Casimir inequalities for the spin-½ Heisenberg chain of linked isosceles triangles

Each cell n ∈ ℤ has spins aₙ, bₙ and cₙ of length ½ (ħ = 1), and

H = Σₙ [2 (aₙ·bₙ + bₙ·cₙ) + 4 aₙ·cₙ + cₙ·aₙ₊₁].

Bound the ground-state energy per cell, e, in exact rationals by adding angular momenta.

Bounds and percentage ranges are rounded outwards (lower ends down, upper ends up). The gap and percentages come from the printed bounds.

Averaged over n, let x = ⟨aₙ·bₙ + bₙ·cₙ⟩/2, y = ⟨aₙ·cₙ⟩ and z = ⟨cₙ·aₙ₊₁⟩, so that e = 4x + 4y + z. A block here is two groups of spins, with one coupling inside each and one between them. The pairs in a group of total length A add up to [A(A + 1) − Σs(s + 1)]/2, and groups of lengths A ≥ B have a scalar product in [−B(A + 1), AB]. A block's lowest level, averaged over its images under the lattice's symmetries, is a linear inequality on the means, and a linear program combines these.

Single bonds give x ≥ −3/4, y ≥ −3/4 and z ≥ −3/4, so e ≥ −3 − 3 − 3/4 = −27/4 = −6.75.

Blocks of three spins:
- (a₁ + b₁ + c₁)² ≥ 3/4 (spin ½ or more) puts its three pairs' sum at or above (3/4 − 3×3/4)/2, so 2x + y ≥ −3/4 (the last optimum had −9/4).
- c₁·(a₁ + a₂) ≥ −½×(1 + 1), so y + z ≥ −1 (was −3/2).
Then e = 2(2x + y) + y + (y + z) ≥ −3/2 − 3/4 − 1 = −13/4 = −3.25. An optimal point is x = 0, y = −3/4, z = −1/4. Such blocks of four, five or six gain nothing in x, y and z alone.

All two-group blocks of up to six among seven consecutive spins (ordered a₁, b₁, c₁, a₂, …), with 12 unknowns, stay at −13/4.

From above, take products of blocks in which two groups at full length are coupled to their least total spin. The projection theorem gives the moments, and a bond between blocks has their product. Periods of 1, 2 and 3 cells were searched.
- Single spins, repeated every cell: point a₁ up and b₁, c₁ down. Then x = (−1/4 + 1/4)/2 = 0, y = −1/4 and z = −1/4, so e ≤ −5/4 = −1.25.
- Pairs, repeated every cell: couple a₁ with c₁ to a singlet, so that ⟨a₁·c₁⟩ = −3/4; point b₁ up. Then x = 0, y = −3/4 and z = 0, so e ≤ −3.
- Up to five spins: nothing lower was found.

Numerically, locally translation-invariant density matrices on 11 spins certify e ≥ −3.02994 (1 s for the best cluster tried), and a matrix-product state of bond dimension 32 certifies e ≤ −3.02935 (4 s). The gap between the rational bounds −13/4 and −3 is 0.250, about 8.3% of |e| ≈ 3.02935. By the numerical bounds, the rational lower bound's own error is 88 to 89% of that gap.

The matrix-product state has x = −0.003, y = −0.739 and z = −0.061 (uncertified). Its excess over −13/4 is the sum of each inequality's slack times its multiplier:

inequality | slack | multiplier | product
2x + y ≥ −3/4 | 0.005 | 2 | 0.010
y ≥ −3/4 | 0.011 | 1 | 0.011
y + z ≥ −1 | 0.200 | 1 | 0.200

These products, from the rounded means, add up to 0.221.

With coupling J on the z bonds, e = 4x + 4y + Jz. The inequalities above give:

J | optimal x, y, z | e ≥
0 to 2 | 0, −3/4, −1/4 | −3 − (1/4)J
2 to 16 | −1/4, −1/4, −3/4 | −2 − (3/4)J